Density-matrix bounds for diazomethane (H₂CNN) as its C–H bonds stretch, (8e, 8o)

The model geometry is planar C2v, with these bond lengths in Å: C–N1 1.29; N1–N2 1.14; each C–H 1.08. Angles: C–N1–N2 180°, H1–C–N1 118°. From there C–H1 and C–H2 are set to r = 0.9, 1.08, 1.3, 1.6, 1.8, 2.2 and 2.7 Å, the pieces moving rigidly. At each point H is the Coulomb Hamiltonian of 8 electrons in the 8 natural orbitals of a ¹A₁ CASSCF/cc-pVDZ solution, with 7 inner orbitals (6 a₁, 1 b₁) kept full. This finite model is defined by its integrals in double precision, and its lower bounds say nothing about the continuum.

Orbitals at 1.08 Å (C2v labels; main atomic weights):
1 (a₁): σ(C–H); H 1s 44%, C 2s 35%
2 (b₂): σ(C–H); C 2p 56%, H 1s 38%
3 (b₁): mixed π; N2 2p 66%, C 2p 21%
4 (b₂): in-plane π(N1–N2); N1 2p 53%, N2 2p 43%
5 (b₂): in-plane π*(N1–N2); N2 2p 56%, N1 2p 40%
6 (b₁): π*(C–N1, N1–N2); N1 2p 38%, N2 2p 32%
7 (a₁): σ*(C–H); H 1s 53%, C 2s 33%
8 (b₂): σ*(C–H); H 1s 54%, C 2p 40%

E(r) is H's lowest singlet eigenvalue, in millihartree (mEh) from −147.852 hartree. The correlation energy will mean its depth below the restricted Hartree–Fock solution of H that is reached from Φ, the closed-shell determinant of these orbitals with most weight in that state. How do the lower bounds hold up along this path, and do MP2 or coupled cluster fall below them?

Energy bounds are rounded outwards (lower ones down, upper ones up), and MP2, CCSD and CCSD(T) energies towards E. The bounds' gaps, and the percentages that follow, come from the printed numbers.

⟨H⟩ is linear in the one- and two-electron density matrices (the moments), so its minimum under conditions that every state obeys is a lower bound, here certified in interval arithmetic. The minimizing moments are called the optimum. With annihilators a, occupations n = a†a and their total N, ⟨B†B⟩ ≥ 0 for any linear combination B of monomials aa (D), a†a† (Q) or a†a (G). For aaa (T1) or a†aa (T2), the three-electron terms cancel in ⟨B†B + BB†⟩ ≥ 0. The moments are spin-invariant, and obey the sum rules ⟨X(N − 8)⟩ = ⟨XS_z⟩ = 0 for X = 1 or a†a.

Full CI gives the trial state Ψ (¹A₁), which is numerically exact, so the gaps below are the lower bounds' own slack.
r | natural occupations | weight of Φ | correlation energy | E ≤
0.9 Å | 1.99 1.99 1.94 1.93 0.07 0.06 0.01 0.01 | 0.93 | 108 | −45.483
1.08 Å | 1.98 1.98 1.94 1.93 0.07 0.06 0.02 0.02 | 0.92 | 116 | −118.391
1.3 Å | 1.97 1.96 1.93 1.93 0.07 0.07 0.04 0.03 | 0.90 | 130 | −80.853
1.6 Å | 1.94 1.93 1.92 1.90 0.10 0.09 0.08 0.05 | 0.85 | 156 | 22.177
1.8 Å | 1.94 1.91 1.89 1.83 0.17 0.12 0.09 0.06 | 0.80 | 178 | 85.239
2.2 Å | 1.93 1.90 1.84 1.48 0.53 0.17 0.09 0.05 | 0.62 | 233 | 165.94
2.7 Å | 1.93 1.93 1.92 1.06 0.94 0.09 0.07 0.05 | 0.47 | 322 | 181.172

Lower bounds, with each gap as a share of the correlation energy:
r | DQ | DQG | DQG+T1 | DQG+T1+T2
0.9 Å | −473 (396%) | −53.59 (7.5%) | −48.63 (2.9%) | −46.302 (0.76%)
1.08 Å | −785 (575%) | −128.60 (8.8%) | −122.08 (3.2%) | −119.261 (0.75%)
1.3 Å | −1065 (757%) | −94.84 (11%) | −85.59 (3.6%) | −81.860 (0.77%)
1.6 Å | −1171 (765%) | 0.4 (14%) | 14.30 (5.0%) | 20.719 (0.93%)
1.8 Å | −1191 (717%) | 57.5 (16%) | 74.44 (6.1%) | 83.264 (1.1%)
2.2 Å | −1247 (606%) | 127.8 (16%) | 150.22 (6.7%) | 163.15 (1.2%)
2.7 Å | −1354 (477%) | 161.0 (6.3%) | 174.51 (2.1%) | 180.086 (0.34%)
mean seconds | 0.07 | 0.1 | 0.3 | 1.8

Next is the DQG optimum, uncertified. An eigenvalue is the least value of a condition's mean square over B with coefficients of norm 1 (– if above −10⁻⁵). At 2.2 Å another singlet is so close that the optimum may resemble a mixture of states.
r | DQG gap | largest difference from Ψ's occupations | T1 eigenvalue | T2 eigenvalue | gap closed by T1
0.9 Å | 8.107 | 0.0091 | −0.0064 | −0.011 | 61%
1.08 Å | 10.209 | 0.011 | −0.0080 | −0.015 | 64%
1.3 Å | 13.987 | 0.015 | −0.011 | −0.019 | 66%
1.6 Å | 21.777 | 0.029 | −0.019 | −0.029 | 64%
1.8 Å | 27.739 | 0.051 | −0.027 | −0.039 | 61%
2.2 Å | 38.14 | 0.25 | −0.048 | −0.063 | 59%
2.7 Å | 20.172 | 0.10 | −0.027 | −0.039 | 67%

At 1.08 Å, Ψ has the leading weights |22220000⟩ 0.918, |22202000⟩ 0.021, |22111100⟩ 0.020 (digits are occupations of that point's natural orbitals, in order). The DQG optimum violates T2, for example on orbitals 3 [mixed π], 4 [in-plane π(N1–N2)] and 6 [π*(C–N1, N1–N2)]. Take B₁ = a†₄↓a₄↑a₃↑ and B₂ = a†₆↓a₆↑a₃↑ (braces are anticommutators).
rounded mean of | Ψ | DQG
{B₁†, B₁} = n₃↑n₄↑(1−n₄↓) + (1−n₃↑)(1−n₄↑)n₄↓ = n₄↓ + n₃↑n₄↑ − n₃↑n₄↓ − n₄↑n₄↓ | 0.0073 | 0.0061
{B₂†, B₂} = n₃↑n₆↑(1−n₆↓) + (1−n₃↑)(1−n₆↑)n₆↓ | 0.0015 | 0.0004
{B₁†, B₂} = [n₃↑ + (1−n₃↑)]a†₄↑a†₆↓a₆↑a₄↓ = a†₄↑a†₆↓a₆↑a₄↓ | 0.0028 | 0.0054
In the last column the cross term's size exceeds the Cauchy–Schwarz limit √(0.0061×0.0004) = 0.0016. For B = B₁ − B₂, ⟨B†B + BB†⟩ = 0.0061 + 0.0004 − 2×0.0054 = −0.0043, against 0.0032 in Ψ. Alone, this 2×2 block gives E ≥ −128.47, closing 1.3% of the gap.

That optimum also violates T1, for example on orbitals 3 [mixed π], 4 [in-plane π(N1–N2)] and 5 [in-plane π*(N1–N2)]. Take B₁ = a₅↓a₄↑a₃↑ and B₂ = a₅↑a₄↑a₃↓.
rounded mean of | Ψ | DQG
{B₁†, B₁} = n₃↑n₄↑n₅↓ + (1−n₃↑)(1−n₄↑)(1−n₅↓) = 1 − n₃↑ − n₄↑ − n₅↓ + n₃↑n₄↑ + n₃↑n₅↓ + n₄↑n₅↓ | 0.0072 | 0.0042
{B₂†, B₂} = n₃↓n₄↑n₅↑ + (1−n₃↓)(1−n₄↑)(1−n₅↑) | 0.0020 | 0.0011
{B₁†, B₂} = [n₄↑ + (1−n₄↑)]a†₃↑a†₅↓a₅↑a₃↓ = a†₃↑a†₅↓a₅↑a₃↓ | 0.0028 | 0.0057
In the last column the cross term's size exceeds the Cauchy–Schwarz limit √(0.0042×0.0011) = 0.0021. For B = B₁ − B₂, ⟨B†B + BB†⟩ = 0.0042 + 0.0011 − 2×0.0057 = −0.0061, against 0.0036 in Ψ. Alone, this 2×2 block gives E ≥ −128.52, closing 0.8% of the gap.

At 2.2 Å, where the DQG gap is largest in mEh, Ψ has the leading weights |22220000⟩ 0.617, |22202000⟩ 0.179, |22111100⟩ 0.084. The DQG optimum violates T1, for example on orbitals 4 [σ(C–H)] and 5, 6 [σ*(C–H)]. Take B₁ = a₆↓a₆↑a₄↑ and B₂ = a₅↓a₅↑a₄↑.
rounded mean of | Ψ | DQG
{B₁†, B₁} = n₄↑n₆↑n₆↓ + (1−n₄↑)(1−n₆↑)(1−n₆↓) = 1 − n₄↑ − n₆↑ − n₆↓ + n₄↑n₆↑ + n₄↑n₆↓ + n₆↑n₆↓ | 0.201 | 0.103
{B₂†, B₂} = n₄↑n₅↑n₅↓ + (1−n₄↑)(1−n₅↑)(1−n₅↓) | 0.015 | −0.005
{B₁†, B₂} = [n₄↑ + (1−n₄↑)]a†₆↑a†₆↓a₅↓a₅↑ = a†₆↑a†₆↓a₅↓a₅↑ | 0.035 | 0.057
The last column's −0.005 for B₂ is already impossible, and the cross term makes it worse. For B = B₁ − 2B₂, ⟨B†B + BB†⟩ = 0.103 − 4×0.005 − 4×0.057 = −0.145, against 0.121 in Ψ. Alone, this 2×2 block gives E ≥ 128.0, closing 0.5% of the gap.

That optimum also violates T2, for example on orbitals 3, 4 [σ(C–H)] and 7 [π*(C–N1, N1–N2)]. For B = a†₄↓a₇↓a₃↑, {B†, B} = n₃↑(1−n₄↓)n₇↓ + (1−n₃↑)n₄↓(1−n₇↓) = n₄↓ − n₃↑n₄↓ + n₃↑n₇↓ − n₄↓n₇↓ has the mean 0.030 in Ψ, but −0.014 in that optimum. Alone, this inequality gains next to nothing.

At 2.7 Å, Ψ has the leading weights |22220000⟩ 0.474, |22202000⟩ 0.422, |22020020⟩ 0.012. The DQG optimum violates T1, for example on orbitals 3 [nonbonding π], 4 [nonbonding] and 7 [π*(C–N1, N1–N2)]. For B = a₇↑a₄↑a₃↑, {B†, B} = n₃↑n₄↑n₇↑ + (1−n₃↑)(1−n₄↑)(1−n₇↑) = 1 − n₃↑ − n₄↑ − n₇↑ + n₃↑n₄↑ + n₃↑n₇↑ + n₄↑n₇↑ has the mean 0.002 in Ψ, but −0.010 in that optimum. Alone, this inequality gains next to nothing.

MP2, CCSD (iterated from the CISD amplitudes) and CCSD(T) are floating-point values for the same H, on the restricted Hartree–Fock solution that Φ relaxes to. A value below a lower bound is marked with the first rung that shows it. A ? means that the printed bounds do not decide. Unmarked values lie above E.
r | HOMO–LUMO gap (hartree) | MP2 | CCSD | CCSD(T)
0.9 Å | 0.69 | −23.7 | −43.81 | −44.51
1.08 Å | 0.67 | −93.3 | −116.57 | −117.39
1.3 Å | 0.62 | −50.0 | −78.7 | −79.75
1.6 Å | 0.53 | 65.0 | 25.7 | 23.68
1.8 Å | 0.41 | 139.7 | 90.7 | 87.3
2.2 Å | 0.28 | 253.9 | 172.5 | 165.40 ?
2.7 Å | 0.14 | 250.5 | 184.8 | 179.46 < DQG+T1+T2
CCSD(T) is below this H's exact energy at 2.7 Å, by at least 180.086 − 179.46 = 0.626 mEh (0.19% of the correlation energy).

One point's lower bound and another's upper bound enclose E(2.7 Å) − E(1.08 Å), which the trial energies put at 299.563.
conditions | at least | at most | width over that
DQG | 161.0 − (−118.391) = 279.391 | 181.172 − (−128.60) = 309.772 | 10%
DQG+T1 | 174.51 − (−118.391) = 292.901 | 181.172 − (−122.08) = 303.252 | 3.5%
DQG+T1+T2 | 180.086 − (−118.391) = 298.477 | 181.172 − (−119.261) = 300.433 | 0.65%
DQG proves that 1.08 Å is the lowest of these points in this orbital space, whereas DQ cannot rule out 0.9 Å, 1.3 Å, 1.6 Å, 1.8 Å, 2.2 Å or 2.7 Å.